From DQ towards DQG, one inequality at a time: disiloxane (H₃SiOSiH₃) with Si–O at 2.8 Å, (4e, 4o)

The model geometry is D3d, with these bond lengths in Å: each Si–O 1.62; Si1–H1, Si1–H2, Si1–H3, Si2–H4, Si2–H5, Si2–H6 1.46. Angles: Si1–O–Si2 180°, H1–Si1–O 107°. Dihedrals: H1–Si1–Si2–H4 60°, H3–Si1–Si2–H4 180°. From there Si1–O and Si2–O are set to 2.8 Å, the pieces moving rigidly. H is the Coulomb Hamiltonian of 4 electrons in the 4 natural orbitals of a ¹Ag CASSCF/6-31G solution, with 19 inner orbitals (7 ag, 2 bg, 3 au, 7 bu) kept full. This finite model is defined by its integrals in double precision, and its lower bounds say nothing about the continuum.

Orbitals (C2h labels; main atomic weights):
1 (ag): O 2s
2 (bu): σ(Si–O); Si 3p 55%, O 2p 35%
3 (ag): nonbonding; Si 3p 81%, Si 3s 12%
4 (bu): σ*(Si–O); O 2p 64%, Si 3p 28%

The determinant Φ with occupations |2200⟩ lies at −655.7775 hartree. E is H's lowest singlet eigenvalue, in millihartree (mEh) from there, and −E will be called the correlation energy. Starting from the DQ lower bound, how much does each short violated inequality of type G buy?

Energy bounds are rounded outwards (lower ones down, upper ones up). The gaps and percentages that follow come from the printed numbers.

⟨H⟩ is linear in the one- and two-electron density matrices (the moments), so its minimum under conditions that every state obeys is a lower bound, here certified in interval arithmetic. The minimizing moments are called the optimum. With annihilators a, occupations n = a†a and their total N, ⟨B†B⟩ ≥ 0 for any linear combination B of monomials aa (D), a†a† (Q) or a†a (G). The moments are spin-invariant, and obey the sum rules ⟨X(N − 4)⟩ = ⟨XS_z⟩ = 0 for X = 1 or a†a.

Full CI (12 ¹Ag functions) gives a state Ψ with the leading weights |2200⟩ 0.853, |2020⟩ 0.113, |2002⟩ 0.024, |1111⟩ 0.0051, |0202⟩ 0.0036, |0022⟩ 0.00070 and occupations 1.985, 1.719, 0.233, 0.063. Ψ proves E ≤ −68.304 and is numerically exact, so a lower bound's gap to that is its own slack. DQ gives E ≥ −104.7, a gap of 53% of the correlation energy, and DQG gives E ≥ −70.300 (2.9%, in 0.02 s). Each step below finds a few monomials that expose a violation in the last optimum, imposes the condition on all their combinations (a small block of its matrix), and minimizes again. Progress is given as a share of the way from DQ to DQG. Moments are uncertified, and those of the DQ optimum include the occupations 1.904, 1.738, 0.264, 0.095.

Step 1. The optimum violates G on orbitals 1 [O 2s], 2 [σ(Si–O)], 3 [nonbonding] and 4 [σ*(Si–O)]. Take B₁ = a†₃↑a₂↑, B₂ = a†₂↓a₃↓ and B₃ = a†₁↑a₄↑.
rounded mean of | Ψ | DQ
B₁†B₁ = n₂↑(1−n₃↑) = n₂↑ − n₂↑n₃↑ | 0.858 | 0.867
B₂†B₂ = (1−n₂↓)n₃↓ = n₃↓ − n₂↓n₃↓ | 0.115 | 0.130
B₃†B₃ = (1−n₁↑)n₄↑ = n₄↑ − n₁↑n₄↑ | 0.006 | 0.046
B₁†B₂ = a†₂↑a₃↑a†₂↓a₃↓ = a†₂↑a†₂↓a₃↓a₃↑ | −0.312 | −0.299
B₁†B₃ = a†₂↑a₃↑a†₁↑a₄↑ = −a†₁↑a†₂↑a₄↑a₃↑ | −0.029 | −0.190
B₂†B₃ = a†₃↓a₂↓a†₁↑a₄↑ = −a†₁↑a†₃↓a₄↑a₂↓ | 0.012 | −0.019
For B = B₁ + 2B₂ + 2B₃, the last column gives ⟨B†B⟩ = 0.867 + 4×0.130 + 4×0.046 − 4×0.299 − 4×0.190 − 8×0.019 = −0.537, against 0.074 in Ψ. Then E ≥ −92.1, up by 12.6, and 37% of the way.

Step 2. The optimum violates G on orbitals 1 [O 2s], 2 [σ(Si–O)], 3 [nonbonding] and 4 [σ*(Si–O)]. Take B₁ = a†₄↑a₂↑, B₂ = a†₁↑a₃↑ and B₃ = a†₂↓a₄↓.
rounded mean of | Ψ | after step 1
B₁†B₁ = n₂↑(1−n₄↑) = n₂↑ − n₂↑n₄↑ | 0.856 | 0.881
B₂†B₂ = (1−n₁↑)n₃↑ = n₃↑ − n₁↑n₃↑ | 0.004 | 0.046
B₃†B₃ = (1−n₂↓)n₄↓ = n₄↓ − n₂↓n₄↓ | 0.028 | 0.044
B₁†B₂ = a†₂↑a₄↑a†₁↑a₃↑ = a†₁↑a†₂↑a₄↑a₃↑ | 0.029 | 0.194
B₁†B₃ = a†₂↑a₄↑a†₂↓a₄↓ = a†₂↑a†₂↓a₄↓a₄↑ | −0.144 | −0.227
B₂†B₃ = a†₃↑a₁↑a†₂↓a₄↓ = −a†₂↓a†₃↑a₄↓a₁↑ | −0.004 | 0.006
For B = B₁ − 2B₂ + 2B₃, the last column gives ⟨B†B⟩ = 0.881 + 4×0.046 + 4×0.044 − 4×0.194 − 4×0.227 − 8×0.006 = −0.491, against 0.324 in Ψ. Then E ≥ −83.6, up by 8.5, and 61% of the way.

Step 3. The optimum violates G on orbitals 3 [nonbonding] and 4 [σ*(Si–O)]. Take B₁ = a†₄↑a₃↓ and B₂ = a†₃↑a₄↓.
rounded mean of | Ψ | after step 2
B₁†B₁ = n₃↓(1−n₄↑) = n₃↓ − n₃↓n₄↑ | 0.114 | 0.088
B₂†B₂ = (1−n₃↑)n₄↓ = n₄↓ − n₃↑n₄↓ | 0.029 | 0.007
B₁†B₂ = a†₃↓a₄↑a†₃↑a₄↓ = −a†₃↑a†₃↓a₄↓a₄↑ | −0.052 | −0.042
In the last column the cross term's size exceeds the Cauchy–Schwarz limit √(0.088×0.007) = 0.025. For B = B₁ + 2B₂, ⟨B†B⟩ = 0.088 + 4×0.007 − 4×0.042 = −0.052, against 0.022 in Ψ. Then E ≥ −83.2, up by 0.4, and 63% of the way.

Step 4. The optimum violates G on orbitals 1 [O 2s], 2 [σ(Si–O)] and 3 [nonbonding]. Take B₁ = a†₃↑a₂↑, B₂ = a†₂↓a₃↓ and B₃ = a†₁↑a₂↑.
rounded mean of | Ψ | after step 3
B₁†B₁ = n₂↑(1−n₃↑) = n₂↑ − n₂↑n₃↑ | 0.858 | 0.862
B₂†B₂ = (1−n₂↓)n₃↓ = n₃↓ − n₂↓n₃↓ | 0.115 | 0.118
B₃†B₃ = (1−n₁↑)n₂↑ = n₂↑ − n₁↑n₂↑ | 0.005 | 0.006
B₁†B₂ = a†₂↑a₃↑a†₂↓a₃↓ = a†₂↑a†₂↓a₃↓a₃↑ | −0.312 | −0.257
B₁†B₃ = −n₂↑a†₁↑a₃↑ | 0.000 | −0.041
B₂†B₃ = a†₃↓a₂↓a†₁↑a₂↑ = a†₁↑a†₃↓a₂↓a₂↑ | 0.000 | −0.020
For B = B₁ + 2B₂ + 3B₃, the last column gives ⟨B†B⟩ = 0.862 + 4×0.118 + 9×0.006 − 4×0.257 − 6×0.041 − 12×0.020 = −0.126, against 0.115 in Ψ. Then E ≥ −82.1, up by 1.1, and 66% of the way.

Step 5. The optimum violates G on orbitals 1 [O 2s], 3 [nonbonding] and 4 [σ*(Si–O)]. Take B₁ = a†₄↓a₃↓, B₂ = a†₁↑a₄↑ and B₃ = a†₃↑a₄↑.
rounded mean of | Ψ | after step 4
B₁†B₁ = n₃↓(1−n₄↓) = n₃↓ − n₃↓n₄↓ | 0.115 | 0.086
B₂†B₂ = (1−n₁↑)n₄↑ = n₄↑ − n₁↑n₄↑ | 0.006 | 0.029
B₃†B₃ = (1−n₃↑)n₄↑ = n₄↑ − n₃↑n₄↑ | 0.030 | 0.016
B₁†B₂ = a†₃↓a₄↓a†₁↑a₄↑ = a†₁↑a†₃↓a₄↓a₄↑ | 0.003 | −0.012
B₁†B₃ = a†₃↓a₄↓a†₃↑a₄↑ = a†₃↑a†₃↓a₄↓a₄↑ | 0.052 | 0.039
B₂†B₃ = −n₄↑a†₃↑a₁↑ | 0.000 | 0.014
For B = B₁ + B₂ − 2B₃, the last column gives ⟨B†B⟩ = 0.086 + 0.029 + 4×0.016 − 2×0.012 − 4×0.039 − 4×0.014 = −0.057, against 0.039 in Ψ. Then E ≥ −81.7, up by 0.4, and 67% of the way.

Step 6. The optimum violates G on orbitals 1 [O 2s], 2 [σ(Si–O)] and 3 [nonbonding]. Take B₁ = a†₂↑a₂↓ and B₂ = a†₁↑a₃↓.
rounded mean of | Ψ | after step 5
B₁†B₁ = (1−n₂↑)n₂↓ = n₂↓ − n₂↑n₂↓ | 0.003 | 0.015
B₂†B₂ = (1−n₁↑)n₃↓ = n₃↓ − n₁↑n₃↓ | 0.001 | 0.009
B₁†B₂ = a†₂↓a₂↑a†₁↑a₃↓ = −a†₁↑a†₂↓a₃↓a₂↑ | 0.000 | 0.017
In the last column the cross term's size exceeds the Cauchy–Schwarz limit √(0.015×0.009) = 0.012. For B = B₁ − B₂, ⟨B†B⟩ = 0.015 + 0.009 − 2×0.017 = −0.010, against 0.004 in Ψ. Then E ≥ −81.4, up by 0.3, and 68% of the way.

Step 7. The optimum violates G on orbitals 1 [O 2s], 2 [σ(Si–O)], 3 [nonbonding] and 4 [σ*(Si–O)]. Take B₁ = a†₄↑a₃↑, B₂ = a†₁↑a₂↑ and B₃ = a†₁↓a₂↓.
rounded mean of | Ψ | after step 6
B₁†B₁ = n₃↑(1−n₄↑) = n₃↑ − n₃↑n₄↑ | 0.115 | 0.100
B₂†B₂ = (1−n₁↑)n₂↑ = n₂↑ − n₁↑n₂↑ | 0.005 | 0.010
B₃†B₃ = (1−n₁↓)n₂↓ = n₂↓ − n₁↓n₂↓ | 0.005 | 0.010
B₁†B₂ = a†₃↑a₄↑a†₁↑a₂↑ = a†₁↑a†₃↑a₄↑a₂↑ | 0.003 | 0.021
B₁†B₃ = a†₃↑a₄↑a†₁↓a₂↓ = a†₁↓a†₃↑a₄↑a₂↓ | 0.016 | 0.033
B₂†B₃ = a†₂↑a₁↑a†₁↓a₂↓ = −a†₁↓a†₂↑a₂↓a₁↑ | 0.001 | −0.003
For B = B₁ − B₂ − 2B₃, the last column gives ⟨B†B⟩ = 0.100 + 0.010 + 4×0.010 − 2×0.021 − 4×0.033 − 4×0.003 = −0.036, against 0.074 in Ψ. Then E ≥ −81.4, with no visible gain.

Step 8. The optimum violates G on orbitals 1 [O 2s], 2 [σ(Si–O)], 3 [nonbonding] and 4 [σ*(Si–O)]. Take B₁ = a†₄↑a₃↓, B₂ = a†₃↑a₄↓ and B₃ = a†₁↑a₂↓.
rounded mean of | Ψ | after step 7
B₁†B₁ = n₃↓(1−n₄↑) = n₃↓ − n₃↓n₄↑ | 0.114 | 0.088
B₂†B₂ = (1−n₃↑)n₄↓ = n₄↓ − n₃↑n₄↓ | 0.029 | 0.012
B₃†B₃ = (1−n₁↑)n₂↓ = n₂↓ − n₁↑n₂↓ | 0.005 | 0.006
B₁†B₂ = a†₃↓a₄↑a†₃↑a₄↓ = −a†₃↑a†₃↓a₄↓a₄↑ | −0.052 | −0.033
B₁†B₃ = a†₃↓a₄↑a†₁↑a₂↓ = a†₁↑a†₃↓a₄↑a₂↓ | −0.012 | −0.011
B₂†B₃ = a†₄↓a₃↑a†₁↑a₂↓ = a†₁↑a†₄↓a₃↑a₂↓ | 0.004 | −0.005
For B = B₁ + 2B₂ + 2B₃, the last column gives ⟨B†B⟩ = 0.088 + 4×0.012 + 4×0.006 − 4×0.033 − 4×0.011 − 8×0.005 = −0.056, against 0.026 in Ψ. Then E ≥ −81.2, up by 0.2, and 68% of the way.

Step 9. The optimum violates G on orbitals 1 [O 2s], 2 [σ(Si–O)], 3 [nonbonding] and 4 [σ*(Si–O)]. Take B₁ = a†₄↓a₃↓, B₂ = a†₁↑a₄↑ and B₃ = a†₁↑a₂↑.
rounded mean of | Ψ | after step 8
B₁†B₁ = n₃↓(1−n₄↓) = n₃↓ − n₃↓n₄↓ | 0.1146 | 0.0932
B₂†B₂ = (1−n₁↑)n₄↑ = n₄↑ − n₁↑n₄↑ | 0.0056 | 0.0327
B₃†B₃ = (1−n₁↑)n₂↑ = n₂↑ − n₁↑n₂↑ | 0.0055 | 0.0112
B₁†B₂ = a†₃↓a₄↓a†₁↑a₄↑ = a†₁↑a†₃↓a₄↓a₄↑ | 0.0026 | −0.0079
B₁†B₃ = a†₃↓a₄↓a†₁↑a₂↑ = a†₁↑a†₃↓a₄↓a₂↑ | 0.0156 | 0.0291
B₂†B₃ = (1 − n₁↑)a†₄↑a₂↑ | 0.0008 | 0.0129
For B = B₁ + B₂ − 3B₃, the last column gives ⟨B†B⟩ = 0.0932 + 0.0327 + 9×0.0112 − 2×0.0079 − 6×0.0291 − 6×0.0129 = −0.0411, against 0.0765 in Ψ. Then E ≥ −80.9, up by 0.3, and 69% of the way.

Step 10. The optimum violates G on orbitals 1 [O 2s], 2 [σ(Si–O)], 3 [nonbonding] and 4 [σ*(Si–O)]. Take B₁ = a†₂↑a₄↓, B₂ = a†₂↑a₂↓ and B₃ = a†₁↑a₃↓.
rounded mean of | Ψ | after step 9
B₁†B₁ = (1−n₂↑)n₄↓ = n₄↓ − n₂↑n₄↓ | 0.0252 | 0.0354
B₂†B₂ = (1−n₂↑)n₂↓ = n₂↓ − n₂↑n₂↓ | 0.0028 | 0.0149
B₃†B₃ = (1−n₁↑)n₃↓ = n₃↓ − n₁↑n₃↓ | 0.0013 | 0.0109
B₁†B₂ = (1 − n₂↑)a†₄↓a₂↓ | 0.0011 | 0.0095
B₁†B₃ = a†₄↓a₂↑a†₁↑a₃↓ = −a†₁↑a†₄↓a₃↓a₂↑ | −0.0013 | −0.0076
B₂†B₃ = a†₂↓a₂↑a†₁↑a₃↓ = −a†₁↑a†₂↓a₃↓a₂↑ | −0.0001 | 0.0127
For B = B₁ − 2B₂ + 2B₃, the last column gives ⟨B†B⟩ = 0.0354 + 4×0.0149 + 4×0.0109 − 4×0.0095 − 4×0.0076 − 8×0.0127 = −0.0314, against 0.0328 in Ψ. Then E ≥ −80.7, up by 0.2, and 70% of the way.

Some later steps, taken in the same way:
step | type | the block's lowest eigenvalue | E ≥ | of the way | gap over −E
15 | G | −0.00082 | −80.6 | 70% | 18%

At step 10, withdrawing the block of step 1, 2, 3, 4, 5, 6, 7, 8, 9 or 10 would cost 12.0, 8.6, under 0.1, 1.1, 0.1, under 0.1, 0.1, under 0.1, 0.4 or 0.2 mEh. After step 15 the search finds nothing more to add. After step 15, the whole matrix still has an eigenvalue of −0.056 in G.